Lower bounds from smaller clusters, for charges (+3, −2, +3, −2) of masses (3, 2, 1.5, 1)

Four point charges move in continuous three-dimensional space, with H = Σ pᵢ²/2mᵢ + Σᵢ<ⱼ qᵢqⱼ/rᵢⱼ and ħ = 1. Particles 1 to 4 have charges +3, −2, +3, −2 and masses 3, 2, 1.5, 1. E is the bottom of the spectrum, at zero total momentum. Labels such as 12 name groups of particles. Bound E by splitting H.

Bounds are rounded outwards (lower ones down, upper ones up), with each ν in the sums over pairs rounded down. Gaps, and percentages of them, come from the printed numbers.

If H is split into pieces, E is at least the sum of their ground energies. An attraction −g/r with kinetic energy νk²/2, where the momentum k is conjugate to the separation, has the ground energy −g²/(2ν). An isolated pair has ν = 1/mᵢ + 1/mⱼ:
attracting pairs | g | ν | energy alone
12 | 6 | 5/6 | −21.6
14 | 6 | 4/3 | −13.5
23 | 6 | 7/6 | −108/7
34 | 6 | 5/3 | −10.8

Drop the repulsions (13, 24) and divide each particle's kinetic energy equally among its attractions. Rounded down, the pairs get ν₁₂ = 5/12; ν₁₄ = 2/3; ν₂₃ = 7/12; ν₃₄ = 5/6, so E ≥ −½[36/(5/12) + 36/(2/3) + 36/(7/12) + 36/(5/6)] ≥ −122.66. Better, particle 1 gives 0.77 to 12 and 0.23 to 14; 2 gives 0.74 to 12 and 0.26 to 23; 3 gives 0.74 to 23 and 0.26 to 34; 4 gives 0.55 to 14 and 0.45 to 34. Then ν₁₂ = ν₁₄ = 0.6266; ν₂₃ = ν₃₄ = 0.6233, and E ≥ −½[2 × 36/0.6266 + 2 × 36/0.6233] ≥ −115.22.

At zero total momentum p₁ can be eliminated, and any combination Σcₙpₙ with cⱼ − cᵢ = 1 (and c₁ = 0) is conjugate to the separation of i and j. A semidefinite program picks
k₁₂ = p₂ + 0.559p₃ + 0.349p₄, ν₁₂ = 0.708
k₁₄ = 0.202p₂ + 0.362p₃ + p₄, ν₁₄ = 0.93
k₂₃ = −0.296p₂ + 0.704p₃ + 0.185p₄, ν₂₃ = 0.864
k₃₄ = −0.101p₂ − 0.471p₃ + 0.529p₄, ν₃₄ = 1.023
To three decimals, Σνk² is 0.832p₂² + 0.998p₃² + 1.332p₄² + 0.665p₂·p₃ + 0.666p₂·p₄ + 0.665p₃·p₄, and twice the kinetic energy is 0.833p₂² + p₃² + 1.333p₄² + 0.667p₂·p₃ + 0.667p₂·p₄ + 0.667p₃·p₄. Unrounded, the latter minus the former is positive semidefinite. So E ≥ −½[36/0.708 + 36/0.93 + 36/0.864 + 36/1.023] ≥ −83.21.

A triple can also keep part of a repulsion. Each takes a positive part of the kinetic form, which fixes its three ν (rounded here, with their shares of the isolated values; the rest of each is spent in triples that lack that pair). Its energy is at least inf (hφ)/φ for its Hamiltonian h and any φ > 0 (Barta). Here log φ is a polynomial of 255 terms in compactified distances, and Bernstein expansions verify the infimum. With optimized shares:
124: potential −2.1/r₁₂ − 2.64/r₁₄ + 2.72/r₂₄, with ν₁₂ = 0.3008 (36%), ν₁₄ = 0.4646 (35%), ν₂₄ = 0.0689 (4.6%). Its pair 14 alone would have −7.501, and the triple is above −7.557.
123: potential −3.9/r₁₂ − 4.92/r₂₃ + 5.04/r₁₃, with ν₁₂ = 0.5264 (63%), ν₂₃ = 0.8319 (71%), ν₁₃ = 0.2182 (22%). Its pair 23 alone would have −14.55, and the triple is above −14.699.
234: potential −1.08/r₂₃ − 1.44/r₃₄ + 1.28/r₂₄, with ν₂₃ = 0.2656 (23%), ν₃₄ = 0.3780 (23%), ν₂₄ = 0.0230 (1.5%). Its pair 34 alone would have −2.743, and the triple is above −2.793.
134: potential −3.36/r₁₄ − 4.56/r₃₄ + 3.96/r₁₃, with ν₁₄ = 0.8226 (62%), ν₃₄ = 1.1835 (71%), ν₁₃ = 0.0877 (8.8%). Its pair 34 alone would have −8.785, and the triple is above −8.915.
So E ≥ −7.557 − 14.699 − 2.793 − 8.915 ≥ −33.97.

From above, the separately calculated fragments 12 + 34 give E ≤ −32.40, which 200 correlated Gaussians don't improve. Relative to that energy:
pieces | E ≥ | gap | seconds
pairs, equal shares | −122.66 | 279% | –
pairs, tuned shares | −115.22 | 256% | –
pairs, mixed momenta | −83.21 | 157% | 0.02
triples | −33.97 | 4.8% | 97
Thus −33.97 ≤ E ≤ −32.40, from the row for triples. Triples close 97% of the gap that pairs leave.

The rest is uncertified. The triples' own trial energies add up to −33.69, so up to about 18% of their gap comes from bounding them, and the rest from the splitting. With the repulsions dropped, the best triples would give about −80.8. The last column is the loss, relative to |E|, of the best splitting without that triple and its copies.
triple | loss without it
124 | 17%
123 | 43%
234 | 6.6%
134 | 30%